The one-dimensional soft-Coulomb model of [He–Li–H–H]³⁺

Four electrons on a continuous line repel by w(r) = 1/√(r² + 1), in atomic units. Fixed nuclei of charges 2, 3, 1 and 1 at x = −3.25, −1.75, 1.25 and 3.25 attract each with v(x) = −2/√((x + 3.25)² + 1) − 3/√((x + 1.75)² + 1) − 1/√((x − 1.25)² + 1) − 1/√((x − 3.25)² + 1). E is the lowest singlet, and E′ the second singlet. Nuclear repulsion is not included.

Bounds, including those on v, orbital energies and Onsager's cost, are rounded outwards (lower ones down, upper ones up). Gaps and the percentage recovered come from the printed numbers.

Cutting the line at ±11 with Neumann conditions can only lower E, and v ≥ −0.730 outside. With one, two, three or four electrons out there, their repulsion dropped and the rest bounded as below, the energy is at least −9.553 − 0.730 = −10.283, −7.440 − 2 × 0.730 = −8.900, −4.102 − 3 × 0.730 = −6.292 or −4 × 0.730 = −2.920. So a lower bound for |x| < 11 holds on the whole line, up to −10.283.

At the nuclei, v(−3.25) = −2 − 3/√3.25 − 1/√21.25 − 1/√43.25 = −4.033, v(−1.75) = −2/√3.25 − 3 − 1/√10 − 1/√26 = −4.622, v(1.25) = −2/√21.25 − 3/√10 − 1 − 1/√5 = −2.830 and v(3.25) = −2/√43.25 − 3/√26 − 1/√5 − 1 = −2.340. Inside the cuts, orbitals 1 to 5 have energies of at least −4.102, −3.191, −2.618, −2.247, −1.883. Dropping w gives E ≥ −2 × 4.102 − 2 × 3.191 = −14.586.

Onsager: w is positive definite, so the four electrons with countercharges 1.2, 1.6, 0.8 and 0.2 at −3.25, −1.75, 1.25 and 3.25 have energy ≥ 0, self-terms included. In place of their repulsion, v becomes −0.8/√((x + 3.25)² + 1) − 1.4/√((x + 1.75)² + 1) − 0.2/√((x − 1.25)² + 1) − 0.8/√((x − 3.25)² + 1), at a cost of ½(4 + 1.2² + 1.6² + 0.8² + 0.2²)w(0) + 1.92w(1.5) + 0.16w(2) + 1.28w(3) + 0.96w(4.5) + 0.32w(5) + 0.24w(6.5) ≤ 6.189. The new levels inside the cuts give E ≥ −2 × 1.711 − 2 × 1.184 − 6.189 = −11.979, recovering 77% of w's effect (about 3.37).

A preliminary trial state gives E ≤ −11.21. Bazley's inequality w ≥ P[P(w + c)⁻¹P]⁻¹P − c holds for any projection P and shift c > 0. If P keeps the orbital products with energy under the cutoff −11.21 + 6c, all others stay at or above −11.21, and a finite matrix gives the bound. Projected singly, the pairs in the orbitals (1,1,2,2), even or odd under exchange, would trade means for harmonic means:
pair | number | ⟨w⟩ | 1/⟨1/(w + 0.1)⟩ − 0.1
(1,1) even | 1 | 0.782 | 0.734
(1,2) odd | 3 | 0.640 − 0.105 ≈ 0.535 | 0.494
(1,2) even | 1 | 0.640 + 0.105 ≈ 0.745 | 0.684
(2,2) even | 1 | 0.607 | 0.509
First order is about −14.586 + 0.782 + 3 × 0.535 + 0.745 + 0.607 ≈ −10.847. The cutoff −10.61 keeps 97 singlets and gives −11.233. The best trial state's main configurations in the first eight orbitals have these uncertified weights.
orbitals | energy | in that matrix's lowest state | in the best trial state
(1,1,2,3) | −2 × 4.102 − 3.191 − 2.618 = −14.013 | 0.3471 | 0.3475
(1,1,2,2) | −2 × 4.102 − 2 × 3.191 = −14.586 | 0.3343 | 0.3330
(1,1,2,4) | −2 × 4.102 − 3.191 − 2.247 = −13.642 | 0.2584 | 0.2567
(1,2,2,3) | −4.102 − 2 × 3.191 − 2.618 = −13.102 | 0.0144 | 0.0148
(1,1,3,4) | −2 × 4.102 − 2.618 − 2.247 = −13.069 | 0.0074 | 0.0079
(1,2,3,3) | −4.102 − 3.191 − 2 × 2.618 = −12.529 | 0.0060 | 0.0067
(1,1,2,5) | −2 × 4.102 − 3.191 − 1.883 = −13.278 | 0.0068 | 0.0063
all others | – | 0.0256 | 0.0271

Rayleigh–Ritz with walls at ±11 gives upper bounds, and gaps are relative to w's effect, 3.37.
c | cutoff | Neumann states | lower | upper | gap | time
0.1 | −10.61 | 97 | −11.233 | −11.217 | 0.47% | 90 ms
0.3 | −9.41 | 269 | −11.2240 | −11.2189 | 0.15% | 0.13 s
0.7 | −7.01 | 1313 | −11.2206 | −11.2195 | 0.033% | 1.1 s
At the fixed cutoff −9.41, c = 0.015 gives −11.2270, c = 0.15 gives −11.2252, c = 0.3 gives −11.2240 and c = 0.33 gives only the omitted states' −9.41 − 6 × 0.33 = −11.39. Altogether −11.2206 ≤ E ≤ −11.2195.

The same method encloses the other state.
state | bound without w (inside the cuts) | main orbitals and weight | lower | upper | minus E
second singlet | −14.013 | (1,1,2,2), 44% | −10.9393 | −10.9381 | [0.2802, 0.2825]

Moving the four nuclei gives:
spacings | nuclear repulsion | that plus E | E′ − E
0.5, 2, 1 | 9.6562 | [−3.6175, −3.6160] | [0.5692, 0.5738]
1, 2.5, 1.5 | 7.5808 | [−4.5942, −4.5916] | [0.4017, 0.4069]
1.5, 3, 2 | 6.05042 | [−5.1702, −5.1690] | [0.2802, 0.2825]
2, 3.5, 2.5 | 4.9779 | [−5.4519, −5.4474] | [0.1773, 0.1870]
3, 4.5, 3.5 | 3.6404 | [−5.6372, −5.6330] | [0.0604, 0.0691]
The total falls at each step outwards.